Order of two Bloch levels at Γ in a face-centred cubic lattice with space group Fm3̄

A particle in the infinite continuum has H = −∇² + V, with

V = −C₁ + 0.2 C₂ + 0.2 C₃ + 0.2 C₄
C₁ = cos x cos y cos z
C₂ = cos 2x + cos 2y + cos 2z
C₃ = cos(2x + 2y) + cos(2x − 2y) + cyclic
C₄ = cos(4x + 2y) + cos(4x − 2y) + cyclic

Lengths are in units of a/2π and energies of (2πħ/a)²/2m, for a cube of side a. Reciprocal vectors G = (h, j, l) have integer entries that are all even or all odd, and |G|² = h² + j² + l².

At Bloch vector k = (0, 0, 0), sector A is even under (x, y, z) → (x, −y, z) and (x, −y, −z), and odd under (−x, y, z). Sector B is odd under (x, −y, z) and (−z, x, y). Bound their lowest levels, E_A and E_B, and Δ = E_B − E_A. “+ cyclic” adds the two images, under x → y → z → x, of all the terms before it in its sum.

Bounds are rounded outwards (lower ones down, upper ones up), and each term in a sum's upper bound is rounded up. Percentages and bounds on Δ come from the printed numbers.

Term by term V ≥ −(1×1 + 0.2×3 + 0.2×6 + 0.2×6) = −4, and subdividing the cell proves V ≥ v = −1.35.

Sector A has symmetrized waves of kinetic energy 3, 4, 8, …, of which 17 are needed.

function | kinetic energy t | mean square
f₁ = sin x cos y cos z | 3 | 1/8
f₂ = sin 2x | 4 | 1/2
f₃ = sin 2x cos 2y | 8 | 1/4
f₄ = sin 2x cos 2z | 8 | 1/4
f₅ = sin 3x cos y cos z | 11 | 1/8
f₆ = sin x cos 3y cos z | 11 | 1/8
f₇ = sin x cos y cos 3z | 11 | 1/8
f₈ = sin 2x cos 2y cos 2z | 12 | 1/8
f₉ = sin 3x cos 3y cos z | 19 | 1/8
f₁₀ = sin 3x cos y cos 3z | 19 | 1/8
f₁₁ = sin x cos 3y cos 3z | 19 | 1/8
f₁₂ = sin 5x cos y cos z | 27 | 1/8
f₁₃ = sin x cos 5y cos z | 27 | 1/8
f₁₄ = sin x cos y cos 5z | 27 | 1/8
f₁₅ = sin 5x cos 3y cos z | 35 | 1/8
f₁₆ = sin 3x cos y cos 5z | 35 | 1/8
f₁₇ = sin x cos 5y cos 3z | 35 | 1/8

C₁f₁ = (1/8) f₂ + (1/8) f₃ + (1/8) f₄ + (1/8) f₈
C₂f₁ = (1/2) f₁ + (1/2) f₅ + (1/2) f₆ + (1/2) f₇
C₃f₁ = −(1/2) f₁ + f₅ + (1/2) f₉ + (1/2) f₁₀ + (1/2) f₁₁
C₄f₁ = −(1/2) f₅ + (1/2) f₆ − (1/2) f₇ − (1/2) f₉ + (1/2) f₁₀ + (1/2) f₁₁ + (1/2) f₁₂ + (1/2) f₁₃ − (1/2) f₁₄ + (1/2) f₁₅ + (1/2) f₁₆ + (1/2) f₁₇
Vf₁ = −0.125 f₂ − 0.125 f₃ − 0.125 f₄ + 0.2 f₅ + 0.2 f₆ − 0.125 f₈ + 0.2 f₁₀ + 0.2 f₁₁ + 0.1 f₁₂ + 0.1 f₁₃ − 0.1 f₁₄ + 0.1 f₁₅ + 0.1 f₁₆ + 0.1 f₁₇

So f₁ has energy θ = 3, and squared couplings (after normalization) w₂ = 0.125²×4 = 0.0625, w₃ = 0.125²×2 = 0.03125, w₄ = 0.125²×2 = 0.03125, w₅ = 0.2² = 0.04, w₆ = 0.2² = 0.04, w₈ = 0.125² = 0.015625, w₁₀ = 0.2² = 0.04, w₁₁ = 0.2² = 0.04, w₁₂ = 0.1² = 0.01, w₁₃ = 0.1² = 0.01, w₁₄ = 0.1² = 0.01, w₁₅ = 0.1² = 0.01, w₁₆ = 0.1² = 0.01 and w₁₇ = 0.1² = 0.01. W = V − v is nonnegative with mean 1.35 in f₁, so Cauchy–Schwarz gives W ≥ |Wf₁⟩⟨Wf₁|/⟨f₁, Wf₁⟩ (Aronszajn). This rank-one term lifts the lowest level of −∇² + v from 1.65 to at least E, for any E between that and the next level, 2.65, at which Σ w/(t + v − E) ≤ 1.35²/(E − 1.65) − 1.35. At E = 2.55 the left side is 0.0625/0.1 + 0.0625/4.1 + 0.08/7.1 + 0.015625/8.1 + 0.08/15.1 + 0.03/23.1 + 0.03/31.1 ≤ 0.625 + 0.016 + 0.012 + 0.002 + 0.006 + 0.002 + 0.001 = 0.664 and the right is at least 0.675, so E_A ≥ 2.55. V averages 0 in f₂, so f₁ + u f₂ has energy (3 − u + 16 u²)/(1 + 4 u²), and u = 0.12 gives E_A ≤ 2.95.

Sector B starts at t = 3, 11, 12, …, of which six are needed.

function | t | mean square
g₁ = sin x sin y sin z | 3 | 1/8
g₂ = sin 3x sin y sin z + cyclic | 11 | 3/8
g₃ = sin 2x sin 2y sin 2z | 12 | 1/8
g₄ = sin 3x sin 3y sin z + cyclic | 19 | 3/8
g₅ = sin 5x sin y sin z + cyclic | 27 | 3/8
g₆ = sin 5x sin 3y sin z + cyclic | 35 | 3/8

C₁g₁ = (1/8) g₃
C₂g₁ = −(3/2) g₁ + (1/2) g₂
C₃g₁ = (3/2) g₁ − g₂ + (1/2) g₄
C₄g₁ = (1/2) g₂ − (1/2) g₄ − (1/2) g₅ + (1/2) g₆
Vg₁ = −0.125 g₃ − 0.1 g₅ + 0.1 g₆

Here θ = 3, and w₃ = 0.125² = 0.015625, w₅ = 0.1²×3 = 0.03 and w₆ = 0.1²×3 = 0.03. Now W has mean 1.35, and E = 2.9956 lies between 1.65 and 9.65. The sum is 0.015625/7.6544 + 0.03/22.6544 + 0.03/30.6544 ≤ 0.00205 + 0.00133 + 0.00098 = 0.00436, against 1.35²/1.3456 − 1.35 ≥ 0.00441, so E_B ≥ 2.9956. V averages 0 in g₃, so g₁ + u g₃ has energy (3 − 0.25 u + 12 u²)/(1 + u²), and u = 0.014 gives E_B ≤ 2.9983.

So far 0.0456 ≤ Δ ≤ 0.4483, which already puts A lower. Now let P project on a sector's n functions of least kinetic energy, listed above or not. Ritz's upper bound ignores the rest. Schur's lower bound keeps the couplings to them, but lowers V to −1.35 among them. Aronszajn's lowers W = V + 1.35 ≥ 0 to WP(PWP)⁻¹PW, and also bounds the second level, which Temple's inequality needs.

sector | n | Ritz (upper) | Schur | Aronszajn | Temple | (upper − best lower)/splitting | time
A | 1 | 3.00 | 2.51 | 2.55 | −0.43 | 574% | 4 ms
A | 4 | 2.932 | 2.915 | 2.915 | 2.752 | 22% | 4 ms
A | 9 | 2.9246 | 2.9170 | 2.9171 | 2.8007 | 9.6% | 5 ms
A | 23 | 2.91854 | 2.91755 | 2.91756 | 2.89155 | 1.2% | 7 ms
A | 52 | 2.9175982 | 2.9175969 | 2.9175969 | 2.9175373 | 0.0017% | 11 ms
B | 1 | 3.0000 | 2.9956 | 2.9956 | 2.9886 | 5.6% | 4 ms
B | 3 | 2.9983 | 2.9959 | 2.9959 | 2.9906 | 3.1% | 3 ms
B | 7 | 2.99701 | 2.99601 | 2.99601 | 2.99312 | 1.3% | 4 ms
B | 17 | 2.99605088 | 2.99605078 | 2.99605078 | 2.99605007 | 0.00013% | 5 ms

Hence 0.07845258 ≤ Δ ≤ 0.07845398, and A is lower. Among all the levels at this k (uncertified), E_A is shared by bands 5 to 7 and E_B is band 8.

First-order perturbation theory gives Δ = 0, missing the splitting. Second order gives 3 − 0.0625/1 − 0.0625/5 − 0.08/8 − 0.015625/9 − 0.08/16 − 0.03/24 − 0.03/32 ≈ 2.9060764 for A, which is provably too low, by about 15% of |Δ|. For B it gives 3 − 0.015625/9 − 0.03/24 − 0.03/32 ≈ 2.9960764, which is provably too high, by about 0.033% of |Δ|.

Against E_A ≈ 2.917597 (from a more precise calculation), at n = 9 the Ritz value, 2.924591, is 0.006994 too high and the Schur bound, 2.917086, is 0.000511 too low. The omitted part of the state has mean kinetic energy 21 and mean potential −0.1 (uncertified), where the bound assumes −1.35. Giving every omitted function the least of their kinetic energies, 19, makes the Schur bound 2.915315, which multiplies its error by 4.5. Using the floor −4 instead makes the Schur bound 2.915679, which multiplies its error by 3.8.